Blume–Emery–Griffiths model on the cation lattice of the Th₃P₄ structure type, with J₁, J₂, K₁, h and D

The infinite cation lattice of the Th₃P₄ structure type has sites (1,0,−2), (−2,1,0), (2,3,0), (0,−2,1), (3,0,2), (0,2,3), repeated with periods (4,4,4), (4,−4,4) and (−4,4,4), with metric R² = x² + y² + z². Each site has a spin S = 0 or ±1, and H = Σ J SᵢSⱼ + Σ K Sᵢ²Sⱼ² + Σ D Sᵢ² − Σ h Sᵢ, counting each pair once, with couplings labelled by symmetry class.

class | R² | example | pairs per site
1 | 14 | (−2,1,0) to (0,−2,1) | 4
2 | 20 | (−2,1,0) to (2,3,0) | 2

Bound the ground-state energy per site, E₀, for (J₁, J₂, K₁, h, D) = (3, −2, 3, 14, 12), (4, 1, 4, 46, −2) and (−8, 7, 2, 5, 14).

With spatial averages M = ⟨S⟩, Q = ⟨S²⟩, C = ⟨SᵢSⱼ⟩ and X = ⟨Sᵢ²Sⱼ²⟩, the energy per site is E = 4J₁C₁ + 2J₂C₂ + 4K₁X₁ − hM + DQ. An inequality that holds in every state of a small cluster can be averaged over all the cluster's symmetry images. That makes it a linear constraint on these moments in any configuration, periodic or not. Below, a, b, c, … are the values on a cluster's sites, in order, and brackets give the classes of their pairs. Each step adds a constraint that the last optimum violates, and minimizes E again. The steps were picked from a wider search, with the final certificate known.

For (3, −2, 3, 14, 12), E = −14M + 12Q + 12C₁ − 4C₂ + 12X₁. Term by term, E ≥ −30 at the moments (M, Q, C₁, C₂, X₁) = (1, 0, −1, 1, 0).
On the site a (−2,1,0), the integer N = a has ⟨N⟩ = M and ⟨N²⟩ = Q, so N(N−1) ≥ 0 gives L₁ = −M + Q ≥ 0. It was −1 at the last optimum; now linear programming gives E ≥ −18 at (1, 1, −1, 1, 0).
On (−2,1,0), (0,−2,1) [in class 1], (a+b)(a+b−1) ≥ 0 gives L₂ = −M + Q + C₁ ≥ 0. It was −1; now E ≥ −6 at (1, 1, 0, 1, 0).
On the sites of L₂, (a+b−1)(a+b−2) ≥ 0 gives L₃ = 1 − 3M + Q + C₁ ≥ 0. It was −1; now E ≥ −5 at (1/2, 1/2, 0, 1, 0).
On (−2,1,0), (2,3,0) [in class 2], (a−b)(a−b−1) ≥ 0 gives L₄ = Q − C₂ ≥ 0. It was −1/2, but (1/2, 1, −1/2, 1, 0) still reaches −5.
On the sites of L₂, ab + a²b² ≥ 0 in all 3² states, so L₅ = C₁ + X₁ ≥ 0. It was −1/2; now E ≥ −3 at (1/2, 1/2, 0, 1/2, 0).
On the equilateral triangle a (1,0,−2), b (−2,1,0), c (0,−2,1) [all pairs in class 1], (a+b+c−1)(a+b+c−2) ≥ 0 gives L₆ = 2 − 9M + 3Q + 6C₁ ≥ 0. It was −1; now E ≥ −2 at (1/3, 1/3, 0, 1/3, 0).
The certificate is E + 2 = 5L₁ + 4L₄ + 6L₅ + L₆ + 6X₁, in which no term is negative. From above, a search of periodic cells suggests S = +1 where y ≡ 1 mod 2; otherwise S = 0 (6-site cell). Per cell SᵢSⱼ sums to 0 over 24 and 4 over 12 pairs, which matches the optimum, so E₀ = −2.
Relative to the ordering energy (a uniformly random configuration’s energy minus this one’s), 40/3 + 2 = 46/3, the gap went 183%, 104%, 26%, 20%, 20%, 6.5%, 0, and dropping one constraint reopens it to 17% (L₄), 6.5% (L₅) or 6.5% (L₆). Dropping just L₁ costs nothing. For general couplings the multipliers are (6J₂ − h + 3D)/2 on L₁, −2J₂ on L₄, 4J₁ + 2J₂ − h + D on L₅, (h − 2J₂ − D)/6 on L₆ and 4K₁ + h − 4J₁ − 2J₂ − D on X₁. Varying h alone, the proof holds for 8 ≤ h ≤ 20. Below 8 the structure is beaten by S = 0 everywhere, with moments (0, 0, 0, 0, 0).

For (4, 1, 4, 46, −2), E = −46M − 2Q + 16C₁ + 2C₂ + 16X₁. With L₁ to L₆, E ≥ −310/9 at (7/9, 1, 1/3, −1, 0).
On the sites of L₄, (a+b)(a+b−1) ≥ 0 gives L₇ = −M + Q + C₂ ≥ 0. It was −7/9; now E ≥ −296/9 at (7/9, 1, 1/3, −2/9, 0).
On the sites of L₂, −a² − b² + a²b² ≥ −1 in all 3² states, so L₈ = 1 − 2Q + X₁ ≥ 0. It was −1; now E ≥ −64/3 at (2/3, 2/3, 1/3, 0, 1/3).
On the tetrahedron a (1,0,−2), b (−1,4,−2), c (−2,1,0), d (2,3,0) [ac, ad, bc, bd in class 1; ab, cd in 2], N = a+b+c+d has ⟨N⟩ = 4M and ⟨N²⟩ = 4Q + 8C₁ + 4C₂, so (N−2)(N−3) ≥ 0 gives L₉ = 3 − 10M + 2Q + 4C₁ + 2C₂ ≥ 0. It was −1; now E ≥ −21 at (1/2, 1/2, 1/6, 1/6, 0).
On the sites of L₂, −ab + a²b² ≥ 0 in all 3² states, so L₁₀ = −C₁ + X₁ ≥ 0. It was −1/6; now E ≥ −61/3 at (2/3, 2/3, 1/3, 1/2, 1/3).
The certificate is E + 61/3 = 4L₃ + (8/3)L₆ + 8L₈ + L₉ + 8L₁₀. Take S = 0 where z ≡ 1 mod 2; otherwise S = +1 (6-site cell). Per cell SᵢSⱼ sums to 8 over 24 and 8 over 12 pairs, and the moments are (2/3, 2/3, 1/3, 2/3, 1/3), so −61/3 ≤ E₀ ≤ −20. The gap, 1/3, comes from L₉ = 1/3. The search did not close it.
Relative to the ordering energy, 52/9 + 20 = 232/9, the gap went 56%, 50%, 5.2%, 3.9%, 1.3%, and dropping one constraint widens it to 12% (L₆), 27% (L₈), 5.2% (L₉) or 3.9% (L₁₀). Dropping just L₃ costs nothing.

For (−8, 7, 2, 5, 14), E = −5M + 14Q − 32C₁ + 14C₂ + 8X₁. With L₁ to L₁₀, E ≥ −33 at (−1, 0, 1, −1, 1).
On the sites of L₄, (a+b)(a+b+1) ≥ 0 gives L₁₁ = M + Q + C₂ ≥ 0. It was −2; now E ≥ −24 at (0, 0, 1, 0, 1).
On the sites of L₉, N = a+b−c−d has ⟨N⟩ = 0 and ⟨N²⟩ = 4Q − 8C₁ + 4C₂, so N(N−1) ≥ 0 gives L₁₂ = Q − 2C₁ + C₂ ≥ 0. It was −2; now E ≥ −3/2 at (5/6, 5/6, 2/3, 1/2, 2/3).
The certificate is E + 3/2 = (1/2)L₉ + 8L₁₀ + 13L₁₂. Take S = +1 where x − y + z ≡ 3 mod 4; otherwise S = 0 (6-site cell). Per cell SᵢSⱼ sums to 6 over 24 and 0 over 12 pairs, and the moments are (1/2, 1/2, 1/4, 0, 1/4), so E₀ = −3/2.
Relative to the ordering energy, 116/9 + 3/2 = 259/18, the gap went 219%, 156%, 0, and dropping one constraint reopens it to 3.5% (L₉), 21% (L₁₀) or 156% (L₁₂).

The searches whose results were kept took 0.4 s.